Extinction rate of an epidemic with temporary immunity

Each site of an infinite chain is empty (0) or holds a particle (infected, I, or recovered and immune, R). Strings of adjacent sites change as follows:
I → R at rate 1
R → 0 at rate 2
I0 → II and 0I → II at rate 0.25 each
I → 0 at rate 1
Bound the gap α above the empty state: the supremum of the rates at which the mean particle number decays exponentially from every finite start.

Bounds are rounded outwards (lower ones down, upper ones up). Percentages come from the printed bounds.

Let [w] count the occurrences of a pattern w, with * for any site, and let a prime denote the expected rate of change. Empty sites can be eliminated, as in [I0] = [I] − [II] − [IR]. Then
[I]′ = −1.5[I] − 0.5[II] − 0.25[IR] − 0.25[RI]
[R]′ = [I] − 2[R]
[II]′ = 0.5[I] − 4.5[II] − 0.25[IR] − 0.25[RI] + 0.5[I*I] − 0.5[III] − 0.5[IRI]
[IR]′ = [II] − 4[IR] + 0.25[I*R] − 0.25[IIR] − 0.25[IRR]
[RI]′ = [II] − 4[RI] + 0.25[R*I] − 0.25[RII] − 0.25[RRI]

Lower bounds. These equations need not close. It is enough to find a combination F, at least a multiple of the particle number, with F′ ≤ −γF in every finite configuration; then α ≥ γ.
- F = 50[I] + [R] has F′ = −74[I] − 2[R] − 25[II] − 12.5[IR] − 12.5[RI]. On the configurations I, R, II, IR, RI, RR, −F′/F is 1.48, 2.00, 1.73, 1.74, 1.74, 2.00. In general −F′ − 1.48F = 0.52[R] + 25[II] + 12.5[IR] + 12.5[RI] ≥ 0, so α ≥ 1.48.
- F = 50[I] + [R] − 11[II] − 4[IR] − 4[RI] = 39[I] + [R] + 4[0I] + 7[I0] + 3[IR] has F′ = −79.5[I] − 2[R] + 16.5[II] + 6.25[IR] + 6.25[RI] − 5.5[I*I] − [I*R] + 5.5[III] + [IIR] + 5.5[IRI] + [IRR] − [R*I] + [RII] + [RRI]. On the configurations I, R, II, IR, RI, RR, −F′/F is 1.59, 2.00, 1.60, 1.60, 1.60, 2.00. In general −F′ − 1.59F = 0.41[R] + 0.99[II] + 0.11[IR] + 0.11[RI] + 5.5[I0I] + [I0R] + [R0I] ≥ 0, so α ≥ 1.59.

Upper bounds. Ending the process once its particles span more than 2 sites only speeds the decay. The shapes I, R, II, IR, RI, RR then have the generator G = [[−2.5,1,0.5,0,0,0], [0,−2,0,0,0,0], [2,0,−4.5,1,1,0], [2,1,0,−4.25,0,1], [2,1,0,0,−4.25,1], [0,4,0,0,0,−4]]. The vector f = (9, 0, 12, 7, 7, 0) has −Gf = (16.5, 0, 22, 11.75, 11.75, 0) ≤ 1.84f, so α ≤ 1.84. Widths 1, 2, 3, 5, 7 with f optimized give 2.00, 1.82, 1.663, 1.6183, 1.6162 (the last in 2 s).

An F with F′ ≥ −γF likewise gives α ≤ γ. Linear programs over the patterns up to each length, verified in integers, give:
length | α ≥ | α ≤ | seconds
1 | 1.49 | 2.00 | 0.2
2 | 1.6130 | 1.692 | 0.2
3 | 1.6138 | 1.633 | 0.2
4 | 1.6138 | 1.6194 | 0.6
5 | 1.6138 | 1.6168 | 9

So 1.6138 ≤ α ≤ 1.6162, a width of 0.15% of the upper bound. Counts of single sites reach 92% of the upper bound.